Consistent marginals for a spin-½ chain with XZ and X terms

Each site n ∈ ℤ has a spin ½, with Pauli matrices Xₙ, Yₙ, Zₙ, and

H = Σₙ [XₙZₙ₊₁ − 0.5 Xₙ].

Bound the ground-state energy per site, e, by requiring a cluster's density matrix to look translation invariant.

Gaps and percentages come from the printed, rounded numbers, unless stated otherwise.

On sites 1, 2, 3, sharing each term equally among its copies gives

K = (1/2) (X₁Z₂ + X₂Z₃) − (1/6) (X₁ + X₂ + X₃),

whose translates add up to H. The lowest of the 8 levels of K is −(2 + √19)/6 ≈ −1.05982. So e ≥ −1.0599 (bounds are verified and rounded outwards). Averaged over translations, the true state has the same reduced density matrix (marginal) on sites 1, 2 and on 2, 3, and minimizing ⟨K⟩ under that condition raises the bound to −0.9635. To see what matters, each row below requires one more operator to have the same mean on all its copies in the cluster. Each was picked for its gain and simplicity, from up to 13 tried at that step.

operator | copies' means in the previous optimal density matrix | e ≥ | part of the full gain so far
Xₙ | 1.00, 0.61, 0.61 | −1 | 62%
Zₙ | 0.00, −0.44, −0.67 | −0.9639 | 99.6%

The multipliers of these conditions add terms that cancel between translates. Rounded, they give the certificate

K′ = 0.5 X₁Z₂ + 0.5 X₂Z₃ + 0.11 X₁ − 0.6 X₂ − 0.01 X₃ + 0.28 Z₂ − 0.28 Z₃.

The lowest of the 8 levels of K′ is −0.9667. So e ≥ −0.9667. The last row's −0.9639 uses the multipliers before rounding, and the full −0.9635 uses all the conditions, in separate certificates.

On sites 1…4, equal shares give −1.0410, and equal marginals on 1, 2, 3 and on 2, 3, 4 give −0.9527.

operator | copies' means in the previous optimal density matrix | e ≥ | part of the full gain so far | lost if only this row is dropped (from unrounded values)
Zₙ | 0.00, −0.82, −0.32, −0.86 | −0.9822 | 67% | 21%
Xₙ | 0.74, 0.69, 0.61, 0.66 | −0.9716 | 79% | 12%
XₙZₙ₊₁ | −0.70, −0.51, −0.70 | −0.9572 | 95% | 19%
XₙXₙ₊₁ | 0.399, 0.406, 0.432 | −0.9534 | 99% | 4%

Rounded, the multipliers of these conditions give

K″ = 0.22 X₁Z₂ + 0.5 X₂Z₃ + 0.28 X₃Z₄ + 0.1 X₁ + 0.02 X₂ − 0.41 X₃ − 0.21 X₄ + 0.01 Z₁ + 0.16 Z₂ + 0.04 Z₃ − 0.21 Z₄ − 0.04 X₁X₂ − 0.2 X₂X₃ + 0.24 X₃X₄.

The lowest of the 16 levels of K″ is −0.953603. So e ≥ −0.9537. The last row's −0.9534 uses the multipliers before rounding, and the full −0.9527 uses all the conditions, in separate certificates.

Matrix-product states of bond dimension χ give e ≤ −0.94709 (χ = 2) and −0.947447 (χ = 4 to 32). The best product state found has −0.880086, so the correlation energy is about 0.067361. The table's three lower bounds impose no condition, equal means for the terms of H, and equal marginals. The gap from the third to −0.947447 is given relative to the correlation energy.

cluster | states | no condition | terms of H | marginals | gap | time
1, 2 | 4 | −1.281 | −1.119 | −1.119 | 255% | 0.01 s
1, 2, 3 | 8 | −1.0599 | −1 | −0.9635 | 24% | 0.01 s
1…4 | 16 | −1.0410 | −0.978 | −0.9527 | 7.8% | 0.01 s
1…5 | 32 | −1.012 | −0.968 | −0.94832 | 1.3% | 0.02 s
1…6 | 64 | −1.002 | −0.963 | −0.94790 | 0.67% | 0.09 s
1…7 | 128 | −0.992 | −0.959 | −0.947512 | 0.096% | 2 s

Hence −0.947512 ≤ e ≤ −0.947447. The lower bound comes from the marginals on sites 1…7, by a separate certificate that is not printed. On sites 1…7, operators outside H close 99% of the gap left at −0.959.

uncertified mean | optimum on 3 spins | on 7 | trial state
XₙZₙ₊₁ | −0.617 | −0.585 | −0.585
Xₙ | 0.694 | 0.725 | 0.726
Zₙ | −0.555 | −0.564 | −0.564

The optimum has entropy under 0.01 bits on sites 1, 2, 3 but 0.31 on 1, 2, a drop that no translation-invariant state can have. On 1…7 the drop is 0.061 bits.

With coefficient g on O = Xₙ, equal marginals within sites 1…6 and freshly optimized trial states with χ ≤ 16 give:

g | e ≥ | e ≤ | product state | gap | ⟨O⟩ at the optimum | in the trial state
−0.25 | −0.7780 | −0.7756 | −0.6840 | 2.6% | 0.625 | 0.642
−0.5 | −0.94790 | −0.947447 | −0.880086 | 0.67% | 0.723 | 0.726
−0.75 | −1.13638 | −1.13626 | −1.08578 | 0.24% | 0.781 | 0.782
−1 | −1.337332 | −1.337302 | −1.299038 | 0.078% | 0.824 | 0.824
−1.5 | −1.765123 | −1.765119 | −1.742497 | 0.018% | 0.882 | 0.882